The vertical singlet–triplet gap of malononitrile, by partitioning

Malononitrile, C₃H₂N₂, has the SMILES N#CCC#N, whose order numbers its heavy atoms. The conformer taken has these (x, y, z) in Å and their images under x → −x and y → −y: N1 (0, −2.20, 0.98), C2 (0, −1.22, 0.36), C3 (0, 0, −0.46), H on C3 (0.88, 0, −1.11). Ĥ is the Coulomb Hamiltonian of 24 electrons (10 more are frozen) in 14 orbitals: 4a₁² 3b₂² 5a₁² 4b₂² 6a₁² 1b₁² 7a₁² 5b₂² 1a₂² 8a₁² 6b₂² 2b₁² of Hartree–Fock (RHF) in cc-pVDZ, and the lowest 2 of the 10 virtual combinations closest to the STO-3G space. Its rounded integrals define a finite-basis problem, not the continuum one. Energies are in mEh, with totals counted from E(RHF) = −223.659 Eh. The Fock levels are 4a₁ −1258, 3b₂ −1244, 5a₁ −1110 (41% on C3), 4b₂ −789 (40% on C3), 6a₁ −731 (46% on C3), 1b₁ −693 (50% on C3), 7a₁ −590, 5b₂ −584, 1a₂ −504, 8a₁ −501, 6b₂ −488, 2b₁ −479, 9a₁ 246 and 3b₁ 263. Percentages are uncertified weights of orbitals on atoms and, below, of vectors in excitations i → a of the RHF determinant (only the largest are listed). The active orbitals are then relaxed to minimize the mean energy of the two states below (CASSCF), and keep their names.

Bound G = E(triplet) − E(singlet) between the lowest states of each spin in these orbitals (labels in C₂v), from growing sets of perturbatively selected configurations. Bounds are rounded outwards. Widths are taken from the printed bounds; other table entries, intermediate steps and diagnostics use unrounded values.

As an exception, the bounds on G come from the printed bounds on the two energies. The Ritz bound U is rounded up.

Each set starts from the heaviest configuration in its spin's lowest state, as found by an untimed diagonalization. The kept configurations give a Ritz bound U, with residual r. Replacing Ĥ's block among the others by anything smaller gives a lower bound, as a small Schur complement. Two choices are a flat floor q, and a scaled diagonal U + κ(D − U), with D each configuration's mean energy. The best q and κ are found from that whole block, and proved by Cholesky factorizations. For small r, the scaled bound is usually about U − e₂/κ, where e₂ = Σr²/(D − U) is the second-order correction.

The singlet (861 ¹A₁ states) starts from RHF's occupations. Its largest second-order terms are 11.8 (8a₁ 2b₁ → 9a₁ 3b₁), 11.2 (1a₂ 6b₂ → 9a₁ 3b₁) and 5.26 (6b₂² → 9a₁²). With a residual norm of 229.15 and q = 371, the flat bound is 188.89 − √(182.11² + 229.15²) ≈ −103.9.
kept | ms | U | ‖r‖ | q | flat bound | e₂ | κ | scaled bound | state that limits κ
1 | 200 | 6.8 | 229 | 371 | −103.9 | 53.6 | 0.62 | −69.7 | 36% 8a₁ → 9a₁
5 | 200 | −10.8 | 164 | 371 | −72.9 | 25.5 | 0.64 | −48.9 | 36% 7a₁² → 9a₁²
21 | 190 | −28.4 | 81.5 | 408 | −43.8 | 4.11 | 0.70 | −34.5 | 57% 7a₁ → 9a₁
65 | 190 | −31.59 | 35.3 | 634 | −33.61 | 0.662 | 0.73 | −32.54 | 16% 7a₁ 5b₂ 1a₂ → 9a₁² 3b₁
168 | 230 | −32.11 | 15.2 | 848 | −32.39 | 0.100 | 0.76 | −32.25 | 13% 6a₁² 1b₁ 2b₁ → 9a₁² 3b₁²
387 | 410 | −32.196 | 4.78 | 864 | −32.225 | 0.00818 | 0.77 | −32.209 | 42% 4b₂ 7a₁ 5b₂ → 9a₁ 3b₁²
With 168 kept, the scaled bound is 0.046 under the uncertified −32.204, and the flat one 0.19.

The triplet (1044 ³B₂ states) starts from 6b₂ → 9a₁. Its largest second-order terms are 5.94 (8a₁ 6b₂ 2b₁ → 9a₁² 3b₁), 5.84 (8a₁ 6b₂ → 9a₁²) and 5.18 (6b₂ 2b₁² → 9a₁ 3b₁²). With a residual norm of 169.27 and q = 373, the flat bound is 346.14 − √(26.86² + 169.27²) ≈ 174.7.
kept | ms | U | ‖r‖ | q | flat bound | e₂ | κ | scaled bound | state that limits κ
1 | 350 | 319.3 | 169 | 373 | 174.7 | 34.3 | 0.33 | 241.5 | 88% 5b₂ → 9a₁
8 | 730 | 303.7 | 130 | 374 | 202.5 | 15.9 | 0.38 | 265.6 | 86% 5b₂ → 9a₁
23 | 390 | 293.4 | 75.6 | 396 | 205.0 | 4.33 | 0.56 | 285.1 | 88% 5b₂ → 9a₁
75 | 370 | 290.2 | 36.4 | 567 | 268.9 | 0.877 | 0.70 | 288.7 | 39% 5b₂ 8a₁ → 3b₁²
199 | 390 | 289.36 | 13.8 | 577 | 288.59 | 0.101 | 0.70 | 289.20 | 41% 5b₂ 8a₁ → 3b₁²
470 | 690 | 289.265 | 4.15 | 914 | 289.234 | 0.00748 | 0.75 | 289.253 | 68% 1b₁ 1a₂ 2b₁ → 9a₁² 3b₁
With 199 kept, the scaled bound is 0.057 under the uncertified 289.257, and the flat one 0.67. Ignoring the signs outside the kept 199, as Gershgorin's discs do, would cut κ from 0.70 to 0.03.

Factorizations show that no other symmetry of either spin in this space falls below its bound. Row by row, with the better lower bound, G lies in [234.7, 389.0], [276.4, 352.6], [313.5, 327.9], [320.29, 322.74], [321.31, 321.61] and [321.449, 321.474]. The last is [8.7470, 8.7478] eV, with a width of 0.0078% of the uncertified |G| = 321.5 mEh. In this space the singlet is lower, as row 1 is the first to show.